Chiral Rabi model with a Stark term: second level of a sector

A doublet (σz = ±1, σ₊ = σ₋† = |↑⟩⟨↓|) couples to untruncated oscillators a and b. In units of a's quantum,
H = a†a + 2b†b + 0.25σz a†a + 0.8(aσ₊ + a†σ₋) + 0.8(b†σ₊ + bσ₋).
Enclose the second-lowest eigenvalue E among the states that H connects to |0,0,↓⟩ (no quanta in a, none in b).

Bounds are rounded outwards (lower ones down, upper ones up). Gaps come from the printed numbers.

aσ₊ annihilates |0,0,↓⟩, and b†σ₊ and a†σ₋ alternately generate |0,0,↓⟩, |0,1,↑⟩, |1,1,↓⟩, |1,2,↑⟩, |2,2,↓⟩, …. In this chain d(n) = ⟨n|H|n⟩ and β(n) = ⟨n−1|H|n⟩², counting sites from 0.
|j,j,↓⟩: d(2j) = j + 2j − 0.25j = 2.75j, β(2j) = 0.64j.
|j,j+1,↑⟩: d(2j+1) = j + 2(j+1) + 0.25j = 3.25j + 2, β(2j+1) = 0.64(j+1).
Thus d = 0, 2, 2.75, 5.25, 5.5, 8.5, 8.25, 11.75, … and β = 0, 0.64, 0.64, 1.28, 1.28, 1.92, 1.92, 2.56, ….

For any weight q > 0, a link can lower the energy by at most qψ(n)² + (β/q)ψ(n−1)², by a completed square. So H ≥ diag R, with R(n) = d(n) − q(n) − β(n+1)/q(n+1) and q(0) = 0. For the tail, q(2j) = 1.6j and q(2j+1) = 1.6(j+1) give
R(2j) = 2.75j − 1.6j − 0.4 = 1.15j − 0.4,
R(2j+1) = 3.25j + 2 − 1.6(j+1) − 0.4 = 1.65j.
Beyond site 5, R(n) ≥ R(6) = 3.05 ≥ x = 1.583, so there the pivots of H − x, eliminated inwards by p(n) = d(n) − x − β(n+1)/p(n+1), are at least q(n). From q(6) = 4.8, rounding down:
p(5): 6.917 − 1.92/4.8 → 6.517
p(4): 3.917 − 1.92/6.517 → 3.622
p(3): 3.667 − 1.28/3.622 → 3.313
p(2): 1.167 − 1.28/3.313 → 0.78
p(1): 0.417 − 0.64/0.78 → −0.404
p(0): −1.583 + 0.64/0.404 → 0.001
With one negative pivot, Sylvester's law of inertia allows at most one level below x, so E ≥ 1.583.

Cutting the chain after site 5 can only raise each level (Ritz). At x = 1.585, rounding up:
p(5): 6.915 → 6.915
p(4): 3.915 − 1.92/6.915 → 3.638
p(3): 3.665 − 1.28/3.638 → 3.314
p(2): 1.165 − 1.28/3.314 → 0.779
p(1): 0.415 − 0.64/0.779 → −0.406
p(0): −1.585 + 0.64/0.406 → −0.008
Two are negative, so E < 1.585.

Likewise, with more digits and enough sites to converge, for levels 1 to 3:
level | uncoupled | lower | upper
1 | 0 | −0.3077 | −0.3076
2 | 2 | 1.5836 | 1.5837
3 | 2.75 | 2.9241 | 2.9242
Levels 2 and 3 stay at least 1.34 apart.

Levels 1 to 3 have the mean spacing D ≈ 1.62. Each row is a separate certificate, whose pivots keep more digits than the worked ones.
last site kept | lower (pivots) | upper (chain cut there) | gap/D | time
1 | 0.75 (tail) | 2.29 | 0.95 | 3 ms
2 | 1.57 | 1.74 | 0.10 | 3 ms
3 | 1.581 | 1.600 | 0.012 | 3 ms
5 | 1.583629 | 1.583713 | 5.2e-5 | 4 ms
6 | 1.5836502 | 1.5836542 | 2.5e-6 | 3 ms
8 | 1.5836516479 | 1.5836516512 | 2.0e-9 | 4 ms
(tail): set by the least R further out.

The uncertified eigenvector's largest weights are 43% on |1,1,↓⟩, 41% on |0,1,↑⟩ and 10% on |0,0,↓⟩, with ⟨a†a⟩ ≈ 0.491, ⟨b†b⟩ ≈ 0.951 and ⟨σz⟩ ≈ −0.080.